Handy–Bessis bounds for a linear rotor in the potential 25 cos θ − 6 cos³θ − 4 cos⁴θ, with M = 2

A linear rigid rotor at an angle θ to a field has H = J² + V, with V = 25 cos θ − 6 cos³θ − 4 cos⁴θ, in units of its rotational constant. Its angular momentum about the field is M = 2, and J is not truncated. Bound the lowest level of this sector, E₀.

Bounds, including derived ones, are rounded outwards (lower ones down, upper ones up). Widths come from the printed numbers.

Let z = cos θ, with a prime for d/dz. The lowest state has no node, so μₜ = ∫zᵗ Gψ dz, with G = (1 − z²), are the moments of a positive measure. For a test function Gh, (H − E)Gh = GR with
  R = (z² − 1)h″ + 6zh′ + (−4z⁴ − 6z³ + 25z + 6 − E)h.
At E = E₀, ∫GRψ dz = 0. Taking h = zᵗ gives
  −4μₜ₊₄ − 6μₜ₊₃ + 25μₜ₊₁ + [(t + 2)(t + 3) − E]μₜ − t(t − 1)μₜ₋₂ = 0
With μ₀ = 1, in terms of E, μ₁, μ₂ and μ₃,
  μ₄ = 1.5 − 0.25E + 6.25μ₁ − 1.5μ₃
  μ₅ = −2.25 + 0.375E − 6.375μ₁ − 0.25Eμ₁ + 6.25μ₂ + 2.25μ₃
  μ₆ = (46 − 9E + 153μ₁ + 6Eμ₁ − 70μ₂ − 4Eμ₂ + 46μ₃)/16
  μ₇ = (162 − 23E + 743μ₁ − 18Eμ₁ + 210μ₂ + 12Eμ₂ − 198μ₃ − 8Eμ₃)/32

Their Hankel matrix must be positive, also when weighted by 1 − z². For instance,
  μ₂μ₄ − μ₃² = 1.5μ₂ − 0.25Eμ₂ + 6.25μ₁μ₂ − 1.5μ₂μ₃ − μ₃² ≥ 0
Where that fails, some h has R > 0, which the integral above forbids at E₀. At E = −6.8,
  h = z² + 0.3z + 0.28
  h′ = 2z + 0.3
  h″ = 2
  R = −4z⁶ − 7.2z⁵ − 2.92z⁴ + 23.32z³ + 34.3z² + 12.64z + 1.584
R is positive for −1 < z < 1, with minimum 0.20 at z ≈ −0.248. As h > 0 too, the local energy E + R/h exceeds E, and E₀ > −6.8 (Barta).
At E = −2.76,
  h = z⁶ − z⁵ + 3z⁴ − 6.4z³ + 8z² − 5.68z + 1.829
  h′ = 6z⁵ − 5z⁴ + 12z³ − 19.2z² + 16z − 5.68
  h″ = 30z⁴ − 20z³ + 36z² − 38.4z + 16
  R = −4z¹⁰ − 2z⁹ − 6z⁸ + 32.6z⁷ + 56.16z⁶ − 9.04z⁵ − 28.956z⁴ − 0.638z³ + 4.08z² + 0.2882z + 0.02204
R is positive for −1 < z < 1, with minimum 0.0071 at z ≈ −0.586. Also h > 0, so E₀ > −2.76.
At E = 3,
  h = −z² + 2z − 0.4
  h′ = −2z + 2
  h″ = −2
  R = 4z⁶ − 2z⁵ − 10.4z⁴ − 22.6z³ + 33z² + 8z + 0.8
R is positive for −1 < z < 1, with minimum 0.35 at z ≈ −0.110. Here h changes sign at z ≈ 0.225. Kept only where h < 0, so that hR < 0, the test function is a trial state of energy below E, so E₀ < 3.
At E = −2.5,
  h = −z⁴ + 2z³ − 2z² + 1.7z − 0.46
  h′ = −4z³ + 6z² − 4z + 1.7
  h″ = −12z² + 12z − 4
  R = 4z⁸ − 2z⁷ − 4z⁶ − 19.8z⁵ − 2.86z⁴ + 17.76z³ + 9.5z² + 1.15z + 0.09
R is positive for −1 < z < 1, with minimum 0.050 at z ≈ −0.0774. Here h changes sign at z ≈ 0.397, so E₀ < −2.5.
The table has the best bounds found as more moments are used, each with an exactly checked h. Diagonalization guides the search for E. The interval's width is relative to the first excitation energy in this sector, E₁ − E₀ ≈ 11.9.

moments up to | matrix size | E₀ | width | seconds
z⁴ | 3 | [−17.1, 21.6] | 3.3 | 0.06
z⁶ | 4 | [−6.5, 1.5] | 0.67 | 0.03
z⁸ | 5 | [−3.02, −2.55] | 0.039 | 0.03
z¹⁰ | 6 | [−2.756, −2.727] | 0.0024 | 0.03
z¹² | 7 | [−2.7398, −2.7386] | 1.0×10⁻⁴ | 0.05
z¹⁴ | 8 | [−2.739181, −2.739143] | 3.2×10⁻⁶ | 0.05
z¹⁶ | 9 | [−2.7391609, −2.7391594] | 1.3×10⁻⁷ | 0.06

With moments up to z⁸: without the matrix weighted by 1 − z², only E₀ ≤ 3.9 is found.

E₀ is concave in the coefficient of z⁴ in V, with slope ⟨z⁴⟩. The same method gives E₀ ≥ −2.930262 at −5 and E₀ ≥ −2.55275 at −3. The chords to E₀ ≤ −2.7391594 at −4 put ⟨z⁴⟩ in [0.1864, 0.1912], and diagonalization gives 0.1887.

Perturbation theory about the free rotor multiplies its lowest state by 1 + h₁ + h₂ + …, with
  h₁ = (−987z + 24z² + 63z³ + 28z⁴)/252
  h₂ = (−1243602360z + 30068357100z² − 1836394560z³ − 3815030975z⁴ − 1624755132z⁵ + 153159300z⁶ + 94594500z⁷ + 20374200z⁸)/4767562800
Its partial sums, of the terms as rounded, compare with the best bounds on E₀ as follows.

order | energy term | sum | (sum − nearer bound)/(E₁ − E₀)
0 and 1 | 122/21 ≈ 5.81 | 5.81 | 0.72
2 | ≈ −12.61 | −6.80 | −0.34
3 | ≈ −1.53 | −8.33 | −0.47
4 | ≈ 13.13 | 4.80 | 0.63
5 | ≈ 4.75 | 9.55 | 1.0
6 | ≈ −32.38 | −22.83 | −1.7

Let E* be the lowest level for M = 3. With test functions (1 − z²)^(3/2) h,
  R = (z² − 1)h″ + 8zh′ + (−4z⁴ − 6z³ + 25z + 12 − E)h
  −4μₜ₊₄ − 6μₜ₊₃ + 25μₜ₊₁ + [(t + 3)(t + 4) − E]μₜ − t(t − 1)μₜ₋₂ = 0
  μ₄ = 3 − 0.25E + 6.25μ₁ − 1.5μ₃
  μ₅ = −4.5 + 0.375E − 4.375μ₁ − 0.25Eμ₁ + 6.25μ₂ + 2.25μ₃
  μ₆ = (100 − 9E + 105μ₁ + 6Eμ₁ − 30μ₂ − 4Eμ₂ + 46μ₃)/16
At E = 5.4,
  h = z⁴ − z³ + 1.8z² − 1.4z + 0.58
  h′ = 4z³ − 3z² + 3.6z − 1.4
  h″ = 12z² − 6z + 3.6
  R = −4z⁸ − 2z⁷ − 1.2z⁶ + 19.8z⁵ + 31.68z⁴ + 4.92z³ − 2.72z² + 0.06z + 0.228
R is positive for −1 < z < 1, with minimum 0.032 at z ≈ −0.339. Also h > 0, so E* > 5.4.
At E = 5.83,
  h = −z⁴ + 3z³ − 4z² + 3.5z − 1.28
  h′ = −4z³ + 9z² − 8z + 3.5
  h″ = −12z² + 18z − 8
  R = 4z⁸ − 6z⁷ − 2z⁶ − 15z⁵ + 8.95z⁴ + 16.19z³ + 2.82z² − 0.405z + 0.1024
R is positive for −1 < z < 1, with minimum 0.034 at z ≈ −0.468. Here h changes sign at z ≈ 0.701, so E* < 5.83.
Moments up to z¹⁶ put E* in [5.6907478, 5.6907485], and E* − E₀ in [8.4299072, 8.4299094].